Gap of an XYZ ferromagnet at its factorizing field on the honeycomb lattice

Spins ½ sit on the honeycomb lattice (each site has 3 neighbours). H sums a term h over the bonds: P + Q, where P projects on 3|↑↑⟩ − 5|↓↓⟩ and Q on the singlet. Bound the least nonzero level Δ in the limit of large tori.

All bounds are rounded outwards (lower ones down, upper ones up). The percentage width comes from the printed bounds.

In Pauli matrices, h = 1/2 − (8/17)XX′ − (1/34)YY′ − (2/17)(Z + Z′). The two uniform products of |↑⟩ ± (√15/5)|↓⟩ have zero energy, and overlap by 1/4 per site. This H also governs the second moments of a random circuit of Haar gates on sites of dimension 4.

Upper bounds. Call one ground state's spin 0 and the orthogonal spin 1. Then h gives 01 the energy 16/17 and 11 the energy 2/17, with amplitude −1/17 for 01 ↔ 10 and −√15/17 for 01 ↔ 11. Waves of a few flips become orthogonal to both ground states on large tori. One flip spread evenly over all sites costs 3 × 15/17 = 45/17. The normalized uniform waves of one flip and two on bonds have the matrix [[45/17,−3√10/17], [−3√10/17,66/17]], whose lowest level gives Δ ≤ 2.44. Bloch waves of all configurations within 1, 2 moves of one flip (5, 17 per cell, 0.04 s) give 2.44, 2.41, and 83.1% of the best one's weight is on single flips. Allowing up to 5 moves gains nothing in the first 3 digits.

Lower bounds come from H² ≥ γH. In H², products of disjoint bonds are ≥ 0, and adjacent ones obey {h,h′} ≥ −c(h + h′), with c set by the worse parity sector of three spins:
on ↑↑↑, ↓↓↑, ↓↑↓, ↑↓↓: h + h′ = [[18,−15,0,−15], [−15,42,−17,0], [0,−17,34,−17], [−15,0,−17,42]]/34, {h,h′} = [[81,−195,255,−195], [−195,425,−357,257], [255,−357,289,−357], [−195,257,−357,425]]/578, c = 4/17
Also h² = h. So each bond is left with γ = 1 − 4 × 4/17, and Δ ≥ 1/17.

Knabe's argument squares the star of bonds at each site, which counts each adjacent pair once and each h² twice. The star of 3 has gap (51 − √545)/34 ≥ 0.813. Then each bond is left with γ = 0.813 + 0.813 − 1, and Δ ≥ 0.626.
The hexagons of bonds have gap (34 − 8√3)/17 ≥ 1.184. Square each instead, correct the count of h², and pay c for the adjacent pairs left over. Then each bond is left with γ = 2 × 1.184 − 1, and Δ ≥ 1.368.

A semidefinite program instead splits H² − γH, sharing out its nearby products and each P and Q among clusters so that every cluster's operator is ≥ 0:
clusters added | shapes so far | unknown weights | Δ ≥ | seconds
three connected sites | 1 | 2 | 0.0588 | 0.02
a site with its neighbours and all their mutual bonds | 2 | 5 | 0.626 | 0.03
loops of 6 sites | 3 | 10 | 1.42 | 0.08
all connected sets of 4 | 5 | 22 | 1.42 | 0.1
all connected sets of 5 | 9 | 66 | 1.47 | 0.2
Without the products of disjoint bonds, the last row would give 0.636.

So 1.47 ≤ Δ ≤ 2.41, a width of 39% of the upper bound.